Cluster expansion of a lattice gas on the checkerboard lattice: how to share the energy among clusters

The infinite checkerboard lattice consists of the integer points (x, y) with x + y odd, with metric R² = x² + y². Only symmetries that also keep the grid of points with x and y both even count. Each site has an occupation n = 0 or 1, and H = Σ V nᵢnⱼ + Σ W nᵢnⱼnₖ + Σ Y nᵢnⱼnₖnₗ − Σ μ nᵢ, counting each pair once, with couplings labelled by symmetry class. W₁ acts on every image of the right triangle (−1,0), (1,0), (0,1) (2 per site). W₂ acts on every image of the right triangle (1,0), (0,1), (2,1) (2 per site). W₃ acts on every image of the straight row (0,−1), (1,0), (2,1) (2 per site). Y acts on every image of the square (1,0), (0,1), (2,1), (1,2) (1/2 per site).

class | R² | example | pairs per site
1 | 2 | (1,0) to (0,1) | 2
2 | 4 | (−1,0) to (1,0) | 1
2′ | 4 | (0,1) to (2,1) | 1

Bound the ground-state energy per site, E₀, for (V₁, V₂, V₂′, W₁, W₂, W₃, Y, μ) = (8, 4, 5, 4, 1, 1, −2, 37), (8, 4, 4, 1, −4, 4, −4, 10) and (5, 2, −3, 1, 1, −1, −1, 2).

With spatial averages θ = ⟨n⟩, P = ⟨nᵢnⱼ⟩, T = ⟨nᵢnⱼnₖ⟩ and U = ⟨nᵢnⱼnₖnₗ⟩, the energy per site is E = 2V₁P₁ + V₂P₂ + V₂′P₂′ + 2W₁T₁ + 2W₂T₂ + 2W₃T₃ + (1/2)YU − μθ. If a cluster's energy ε averages to E over its symmetry images, then E₀ ≥ min ε. Equal shares divide each coefficient by the number of such terms in the cluster. Optimized shares, from a linear program, move weight between terms that are congruent under the lattice's symmetries. Consistent marginals also allow differences of congruent products that are not in H, which average to zero too. Every bound is checked exactly on all states. The clusters need not be nested, and a site's letter also stands for its value.

sites | cluster | terms in θ, P₁, P₂, P₂′, T₁, T₂, T₃, U | states up to symmetry
8 | a (0,−1), b (−1,0), c (1,0), d (0,1), e (2,1), f (1,2), g (3,2), k (2,3) | 8, 10, 4, 2, 8, 4, 4, 1 | 76
9 | a (1,−2), b (0,−1), c (2,−1), d (−1,0), e (1,0), f (3,0), g (0,1), k (2,1), l (1,2) | 9, 12, 4, 4, 8, 8, 6, 2 | 168
12 | a (−1,−2), b (1,−2), c (−2,−1), d (0,−1), e (2,−1), f (−1,0), g (1,0), k (−2,1), l (0,1), m (2,1), o (−1,2), p (1,2) | 12, 16, 6, 8, 8, 16, 8, 4 | 570

For (8, 4, 5, 4, 1, 1, −2, 37), take particles only where 3x + y ≡ 1, 3 mod 8 (8-site cell). Its moments (θ, P₁, P₂, P₂′, T₁, T₂, T₃, U) are (1/2, 1/8, 1/4, 1/4, 0, 0, 0, 0), so E₀ ≤ −57/4. The table gives a lowest state of each cluster under equal shares, and its lower bounds. Gaps, in brackets, are relative to the ordering energy (a uniformly random configuration’s energy minus this one’s), −173/16 + 57/4 = 55/16. Consistent marginals gain nothing over optimized shares on these clusters.

sites | lowest state | equal | optimized
8 | 01110011 | −653/40 (60%) | −43/3 (2.4%)
9 | 101101101 | −56/3 (128%) | −57/4
12 | 111010010111 | −18 (109%) | −57/4

So E₀ = −57/4. On 8 sites equal shares pick 01110011, which, averaged over the cluster's symmetries, gives ⟨c⟩ = 1/2 but ⟨a⟩ = 3/4, although these are congruent.

For (8, 4, 4, 1, −4, 4, −4, 10), take particles only at (1,0), with periods (2,2), (2,−2) (4-site √2×√2 cell). Its moments are (1/4, 0, 0, 0, 0, 0, 0, 0), so E₀ ≤ −5/2. Gaps, in brackets, are relative to the ordering energy, 9/8 + 5/2 = 29/8. Consistent marginals gain nothing over optimized shares on these clusters.

sites | lowest state | equal | optimized
8 | 00111100 | −23/5 (58%) | −5/2
9 | 100101001 | −40/9 (54%) | −5/2
12 | 011000000110 | −10/3 (23%) | −5/2

So E₀ = −5/2. On 8 sites equal shares pick 00111100, which gives ⟨cd⟩ = 1 but ⟨ab⟩ = 0.

For (5, 2, −3, 1, 1, −1, −1, 2), take particles only where x ≡ 0 mod 2 (2-site cell). Its moments are (1/2, 0, 1/2, 1/2, 0, 0, 0, 0), so E₀ ≤ −3/2. Gaps, in brackets, are relative to the ordering energy, 47/32 + 3/2 = 95/32. Consistent marginals gain nothing over optimized shares on these clusters. An entry “same” repeats the bound to its left.

sites | lowest state | equal | optimized
8 | 00011000 | −2 (17%) | −3/2
9 | 100010001 | −13/6 (22%) | −3/2
12 | 001110011100 | −3/2 | same

So E₀ = −3/2.

The linear programs for the two largest clusters took 0.07 s on 9 sites and 0.2 s on 12 sites.